A one-dimensional cluster A₃B₂ with contact forces

The real line holds three bosons A of mass 1 and two bosons B of mass 9. H = Σpᵢ²/2mᵢ + Σgᵢⱼδ(xᵢ − xⱼ) over ten pairs (ħ = 1), where g(AA) = 0, g(AB) = −2 and g(BB) = −3. Is A₃B₂ stable, and where is the bottom E of its spectrum?

Decimal bounds, including those on the margin of stability, are rounded outwards (lower ones down, upper ones up). Percentages come from the printed bounds.

A pair of reduced mass μ has the cusp exp(−κ|x|), with κ = −μg: κ(AA) = 0 × 1/2 = 0, κ(AB) = 2 × 9/10 = 9/5 and κ(BB) = 3 × 9/2 = 27/2. So AB is bound at −½ × 9/5 × 2 = −9/5 and B₂ is bound at −½ × 27/2 × 3 = −81/4.

Hall–Post: the internal kinetic energy is the sum of the pairs' relative ones with weights (mᵢ + mⱼ)/21, and each weight divides that pair's energy. That gives E ≥ −6 × (9/5)/(10/21) − (81/4)/(6/7) = −9261/200 = −46.3050.

Barta: E is at least the least Hψ/ψ of any positive ψ. The product ψ of the ten cusps cancels every δ, and decays in each gap at the rate a = Σκ of the pairs spanning it. With vᵢ = −∂ᵢ ln ψ/mᵢ, the six orderings up to reflection have
ordering | a | v | Hψ/ψ = −Σ½mv² | probability, rounded to sum to 1
AAABB | 18/5, 36/5, 54/5, 189/10 | −18/5, −18/5, −18/5, −9/10, 21/10 | −162/25 − 162/25 − 162/25 − 729/200 − 3969/200 = −4293/100 | 0.1858
AABAB | 18/5, 36/5, 189/10, 189/10 | −18/5, −18/5, −13/10, 0, 21/10 | −162/25 − 162/25 − 1521/200 − 3969/200 = −4041/100 | 0.1062
AABBA | 18/5, 36/5, 189/10, 18/5 | −18/5, −18/5, −13/10, 17/10, 18/5 | −162/25 − 162/25 − 1521/200 − 2601/200 − 162/25 = −801/20 | 0.5575
ABAAB | 18/5, 189/10, 189/10, 189/10 | −18/5, −17/10, 0, 0, 21/10 | −162/25 − 2601/200 − 3969/200 = −3933/100 | 0.0405
ABABA | 18/5, 189/10, 189/10, 18/5 | −18/5, −17/10, 0, 17/10, 18/5 | −162/25 − 2601/200 − 2601/200 − 162/25 = −3897/100 | 0.1062
BAAAB | 189/10, 189/10, 189/10, 189/10 | −21/10, 0, 0, 0, 21/10 | −3969/200 − 3969/200 = −3969/100 | 0.0038
The least value, in AAABB, proves E ≥ −4293/100 = −42.9300. The probabilities go as 1/Πa, halved for ABABA and BAAAB with no separate mirror image, and averaging with their unrounded values gives E ≤ −40.4782.

The v need not be a gradient. Squaring ∂ᵢ + mᵢvᵢ proves E ≥ −max Σ½mv² whenever the separation speeds of two neighbours, before and after their exchange, add up to at least −2g: 0 for AA, 4 for AB and 6 for BB. The optimum rounds to this, with v reversed and negated in mirror images.
ordering | v | Σ½mv²
AAABB | −3.4, −3.4, −3.4, −0.93, 2.07 | 40.5141
AABAB | −3.51, −3.51, −1.35, 0.18, 2.11 | 40.572
AABBA | −3.58, −3.58, −1.31, 1.69, 3.76 | 40.4601
ABAAB | −3.62, −1.74, 0.1, 0.1, 2.13 | 40.60245
ABABA | −3.7, −1.73, 0, 1.73, 3.7 | 40.6261
BAAAB | −2.12, 0, 0, 0, 2.12 | 40.4496
In AABBA, for instance, AA has 2 × 0 = 0, AB has 2.27 + 1.73 = 4 with ABABA, BB has 2 × 3 = 6 and BA has 2.07 + 1.93 = 4 with AABAB. Hence E ≥ −40.6261.

For an upper bound, let the rate in a gap depend freely on the two groups that it separates: a = 3.6 for A–A₂B₂, 18.8 for B–A₃B, 7.2 for A₂–AB₂, 19 for AB–A₂B and 10.6 for B₂–A₃.
ordering | probability | v | Σ½mv² | contacts Σga
AAABB | 0.1903 | −3.6, −3.6, −3.4, −41/45, 94/45 | 42.11 | −21.2 − 56.4 = −77.6
AABAB | 0.1062 | −3.6, −3.6, −59/45, 0.2, 94/45 | 40.35 | −14.4 − 38 − 37.6 = −90
AABBA | 0.5544 | −3.6, −3.6, −59/45, 77/45, 3.6 | 40.35 | −14.4 − 57 − 7.2 = −78.6
ABAAB | 0.0402 | −3.6, −77/45, 0, 0.2, 94/45 | 39.31 | −7.2 − 38 − 37.6 = −82.8
ABABA | 0.1050 | −3.6, −77/45, 0, 77/45, 3.6 | 39.31 | −7.2 − 38 − 38 − 7.2 = −90.4
BAAAB | 0.0039 | −94/45, −0.2, 0, 0.2, 94/45 | 39.31 | −37.6 − 37.6 = −75.2
The unrounded entries give E ≤ −40.4844, and sums of 3, 8 and 24 such functions, with identical particles told apart and then symmetrized, give −40.4914, −40.4933 and −40.4945 (3.5 s).

Against E ≤ −40.4945, relative gaps are 14% for Hall–Post, 6.0% for Barta and 0.027% for the unrounded v, whose bound is −40.5055 (20 ms). Uncertified, the optimum's multipliers (and the trial state) give probability 0.545 (0.549) to AABBA, 0.203 (0.196) to AAABB and 0.108 (0.108) to AABAB, the trial state's three likeliest orderings, while ⟨δ⟩ is 1.77 (1.78) for AA, 3.23 (3.22) for AB and 14.10 (14.11) for BB.

The same bound on the fragments gives thresholds of at least −33.7303 for A + A₂B₂, at least −26.9777 for A₂ + AB₂, −81/4 for B₂ + A₃, at least −5.4260 for B + A₃B and at least −5.4091 for AB + A₂B. So A₃B₂ is stable, by at least 6.7642, or about 17% of |E|.